A one-dimensional mixture of three Bose gases and one Fermi gas with contact repulsion

Spinless particles fill an infinite line, with ħ = 1, total density 1 and pair potentials λc δ(x − x′). We bound the ground-state energy per particle, E, at λ = 0.05, 0.1, 1 and 10.

Species | Density | Mass | c with A | c with B | c with C | c with D
A (boson) | 0.3 | 1 | 8 | 6 | 0 | 0
B (boson) | 0.2 | 1 | 6 | 8 | 2 | 3
C (boson) | 0.4 | 1 | 0 | 2 | 2 | 1
D (fermion) | 0.1 | 1 | 0 | 3 | 1 | –

Bounds on E and e(γ) are rounded outwards (lower ones down, upper ones up). Gaps come from the printed numbers.

A Lieb–Liniger gas of density n, inverse mass μ and coupling g has the energy density μn³e(γ)/2, with γ = g/(μn). Here e rises from γ at weak coupling to π²/3, and is enclosed from its integral equation, at the unrounded γ. The lowest state of any symmetry is bosonic, so this is a lower bound for any set of species that share μ and g. Split H into such pieces, where the μ's of those that hold a species add to at most its 1/mass, and the g's of those that hold a pair to at most its λc. The pieces' energies add to a lower bound. Like fermions never meet, so their coupling counts as ∞.

λ | Piece | n | μ | g | γ | e(γ) ≥ | Energy
0.05 | BCD | 0.7 | 0.17 | 0.05 | 0.420 | 0.3159 | 0.00921
0.05 | AB | 0.5 | 0.67 | 0.3 | 0.896 | 0.5869 | 0.02458
0.05 | BC | 0.6 | 0.16 | 0.05 | 0.521 | 0.3786 | 0.00654
0.05 | A | 0.3 | 0.33 | 0.1 | 1.01 | 0.6440 | 0.00287
0.05 | D | 0.1 | 0.83 | ∞ | ∞ | 3.289 | 0.00136
So E ≥ 0.0445. Unused coupling: BD 0.1.
0.1 | BCD | 0.7 | 0.2 | 0.1 | 0.714 | 0.4906 | 0.01683
0.1 | AB | 0.5 | 0.63 | 0.6 | 1.90 | 1.016 | 0.04001
0.1 | BC | 0.6 | 0.168 | 0.1 | 0.992 | 0.6352 | 0.01153
0.1 | A | 0.3 | 0.37 | 0.2 | 1.80 | 0.9793 | 0.00489
0.1 | D | 0.1 | 0.8 | ∞ | ∞ | 3.289 | 0.00132
So E ≥ 0.0745. Unused coupling: BD 0.2.
1 | BCD | 0.7 | 0.35 | 1 | 4.08 | 1.601 | 0.0961
1 | AB | 0.5 | 0.58 | 6 | 20.7 | 2.740 | 0.0993
1 | BC | 0.6 | 0.07 | 0.3 | 7.14 | 2.058 | 0.0156
1 | A | 0.3 | 0.42 | 2 | 15.9 | 2.604 | 0.0148
1 | C | 0.4 | 0.58 | 0.7 | 3.02 | 1.356 | 0.0252
1 | D | 0.1 | 0.65 | ∞ | ∞ | 3.289 | 0.0011
So E ≥ 0.252. Unused coupling: BB 0.7, BC 0.7, BD 2.
10 | BCD | 0.7 | 0.93 | 10 | 15.4 | 2.585 | 0.4123
10 | BC | 0.6 | 0.0676 | 10 | 247 | 3.237 | 0.0236
10 | A | 0.3 | 1 | 80 | 267 | 3.241 | 0.0438
10 | B | 0.2 | 0.0024 | 60 | 125000 | 3.288 | 0.00003
10 | D | 0.1 | 0.07 | ∞ | ∞ | 3.289 | 0.0001
So E ≥ 0.479. Unused coupling: AB 60, BD 20.

From above, a group of species shares one Lieb–Liniger wavefunction, with μ averaged over its particles and g over its pairs. Groups that overlap are independent, and add the mean field λc n n′ for each two of their species. Separate domains divide the line; n is then the density inside one, and its energy is weighted by its share.

λ | Group | Domain (share) | n | μ | g | γ | e(γ) ≤ | Energy
0.05 | A | 1 (0.67) | 30/67 | 1 | 0.4 | 0.893 | 0.5859 | 0.01762
0.05 | C | 1 (0.67) | 40/67 | 1 | 0.1 | 0.168 | 0.1403 | 0.01000
0.05 | D | 1 (0.67) | 10/67 | 1 | ∞ | ∞ | 3.290 | 0.00366
0.05 | B | 2 (0.33) | 20/33 | 1 | 0.4 | 0.660 | 0.4604 | 0.01691
Mean field adds 0.00299, so E ≤ 0.0512.
0.1 | A | 1 (0.67) | 30/67 | 1 | 0.8 | 1.79 | 0.9738 | 0.02929
0.1 | C | 1 (0.67) | 40/67 | 1 | 0.2 | 0.335 | 0.2600 | 0.01853
0.1 | D | 1 (0.67) | 10/67 | 1 | ∞ | ∞ | 3.290 | 0.00366
0.1 | B | 2 (0.33) | 20/33 | 1 | 0.8 | 1.32 | 0.7867 | 0.02890
Mean field adds 0.00597, so E ≤ 0.0864.
1 | A | 1 (0.68) | 15/34 | 1 | 8 | 18.1 | 2.676 | 0.0781
1 | C | 1 (0.68) | 10/17 | 1 | 2 | 3.40 | 1.453 | 0.1006
1 | D | 1 (0.68) | 5/34 | 1 | ∞ | ∞ | 3.290 | 0.0036
1 | B | 2 (0.32) | 0.625 | 1 | 8 | 12.8 | 2.477 | 0.0968
Mean field adds 0.0588, so E ≤ 0.338.
10 | A | 1 (0.73) | 30/73 | 1 | 80 | 195 | 3.224 | 0.0817
10 | CD | 1 (0.73) | 50/73 | 1 | ∞ | ∞ | 3.290 | 0.3859
10 | B | 2 (0.27) | 20/27 | 1 | 80 | 108 | 3.172 | 0.1740
So E ≤ 0.642.

Method | λ = 0.05 | λ = 0.1 | λ = 1 | λ = 10
E ≥, pieces of one species (0.1 s per λ) | 0.0229 | 0.0367 | 0.108 | 0.155
E ≥, pieces of up to two species (0.1 s) | 0.0422 | 0.0701 | 0.245 | 0.378
E ≥, pieces of up to three species (0.1 s) | 0.0445 | 0.0745 | 0.252 | 0.479
E ≥, pieces of up to four species (0.08 s) | 0.0445 | 0.0745 | 0.252 | 0.479
E ≤, all independent | 0.0540 | 0.0988 | 0.729 | 6.356
E ≤, one group | 1.6450 | 1.6450 | 1.645 | 1.645
E ≤, all apart | 0.1295 | 0.2136 | 0.836 | 1.488
E ≤, best grouping | 0.0512 | 0.0864 | 0.338 | 0.642
best gap/upper bound | 13% | 14% | 25% | 25%